The order of the low levels of two electrons on four charges 5/4 (regular tetrahedron, R = 1.5 bohr)

Two electrons move in the continuum around fixed point charges: X(1), X(2), X(3) and X(4) form a regular tetrahedron of edge R, where R = 1.5. In atomic units Ĥ = h₁ + h₂ + 1/r₁₂, with h = −∇²/2 − (5/4)/r_X(1) − (5/4)/r_X(2) − (5/4)/r_X(3) − (5/4)/r_X(4). Energies omit the Coulomb energy among the centres, 6·(25/16)/1.5 = 6.25. The point group is Td, with X(1) at (0.53, 0.53, 0.53), X(2) at (−0.53, −0.53, 0.53), X(3) at (0.53, −0.53, −0.53) and X(4) at (−0.53, 0.53, −0.53). Levels are numbered 1¹A₁, 2¹A₁, … in each sector. How much of their order can be proved?

Bounds are rounded outwards (lower ones down, upper ones up). Gaps come from the printed numbers.

The states of h below −0.64 are counted by the eigenvalues above 1 of its Birman–Schwinger kernel. Expanding that in 1540 Sturmians, with a bound on the rest, shows that eigenvalue number 30 is at most 0.927, so there are only 29: 4×a₁ + 6×t₂ + 2×e + t₁. Gaussian orbitals |i⟩ approximate those, and 2×a₁ + 2×t₂ + e more allow for correlation. Bounds on their residuals prove h ≥ Σ eᵢ|i⟩⟨i| − 0.64(1 − P), where P projects on all 39. These are the main ones used below, with their radius about the centre of charge and their e:

orbital | √⟨r²⟩ | e
1a₁ | 1.05 | −3.826
1t₂ | 1.44 | −2.529
2a₁ | 2.43 | −1.627
2t₂ | 2.30 | −1.399
1e | 2.4 | −1.316
3t₂ | 3.2 | −1.163

Without repulsion a configuration has its bare energy, the sum of its e. A state with an electron outside P is only known to lie above −3.826 − 0.64 = −4.466, a ceiling on every bound from these orbitals. Bazley's projection restores part of the repulsion: by Cauchy–Schwarz, 1/r₁₂ is at least the operator that is (Q r₁₂ Q)⁻¹ on a set Q of configurations and 0 elsewhere, so that replacement lowers every level. Here Q holds all 1521 products, and the true Ĥ in the same space gives upper bounds (22 s). Each gap is relative to the level's distance below the one-electron ion at −3.826.

level | leading configuration (uncertified) | its bare energy | lower | upper | gap
1¹A₁ | (1a₁)² 97% | −3.826 − 3.826 = −7.652 | −6.816 | −6.785 | 1.0%
1³T₂ | 1a₁ 1t₂ 99% | −3.826 − 2.529 = −6.355 | −5.772 | −5.763 | 0.46%
1¹T₂ | 1a₁ 1t₂ 94% | −3.826 − 2.529 = −6.355 | −5.568 | −5.529 | 2.3%
1³A₁ | 1a₁ 2a₁ 97% | −3.826 − 1.627 = −5.453 | −5.020 | −5.015 | 0.42%
2¹A₁ | 1a₁ 2a₁ 91% | −3.826 − 1.627 = −5.453 | −4.961 | −4.940 | 1.9%
2¹T₂ | 1a₁ 2t₂ 85% | −3.826 − 1.399 = −5.225 | −4.783 | −4.768 | 1.6%
2³T₂ | 1a₁ 2t₂ 93% | −3.826 − 1.399 = −5.225 | −4.775 | −4.760 | 1.6%
1¹E | 1a₁ 1e 84% | −3.826 − 1.316 = −5.142 | −4.726 | −4.714 | 1.4%
1³E | 1a₁ 1e 94% | −3.826 − 1.316 = −5.142 | −4.715 | −4.702 | 1.5%
3³T₂ | 1a₁ 3t₂ 93% | −3.826 − 1.163 = −4.989 | −4.642 | −4.635 | 0.87%
3¹T₂ | 1a₁ 3t₂ 87% | −3.826 − 1.163 = −4.989 | −4.620 | −4.605 | 1.9%
1³T₁ | (1t₂)² 98% | −2.529 − 2.529 = −5.058 | −4.505 | −4.494 | 1.6%

The same calculation puts every other level at −4.474 or above, so exactly 2·1 + 1·2 + 4·3 + 1·6 + 4·9 = 58 states lie lower, counting each level's spin and spatial degeneracy. The proved order is 1¹A₁ < 1³T₂ < 1¹T₂ < 1³A₁ < 2¹A₁ < {2¹T₂, 2³T₂} < {1¹E, 1³E} < 3³T₂ < 3¹T₂ < 1³T₁, with overlapping enclosures in braces. Repulsion puts 3¹T₂ below 1³T₁, although 1a₁ 3t₂ starts 0.069 above (1t₂)².

Separate Temple–Lehmann bounds with correlated Gaussians narrow 1¹A₁ to [−6.78822018, −6.78821142], 1³T₂ to [−5.7640181, −5.7639882] and 1¹T₂ to [−5.5344728, −5.5343860].

Where one configuration makes up at least half of both a triplet and a singlet of the same symmetry, the best of these enclosures test Hund's rule. The means are those of the pure configuration in each spin:

configuration | levels | ⟨r₁₂⟩ | ⟨1/r₁₂⟩ | singlet − triplet | lower level
1a₁ 1t₂ | 1³T₂, 1¹T₂ | 1.87, 1.43 | 0.611, 0.919 | [0.2295154, 0.2296321] | triplet
1a₁ 2a₁ | 1³A₁, 2¹A₁ | 2.50, 2.43 | 0.463, 0.572 | [0.054, 0.080] | triplet
1a₁ 2t₂ | 2³T₂, 2¹T₂ | 2.36, 2.33 | 0.497, 0.545 | [−0.023, 0.007] | undecided
1a₁ 1e | 1³E, 1¹E | 2.48, 2.46 | 0.472, 0.507 | [−0.024, 0.001] | undecided
1a₁ 3t₂ | 3³T₂, 3¹T₂ | 3.18, 3.16 | 0.374, 0.416 | [0.015, 0.037] | triplet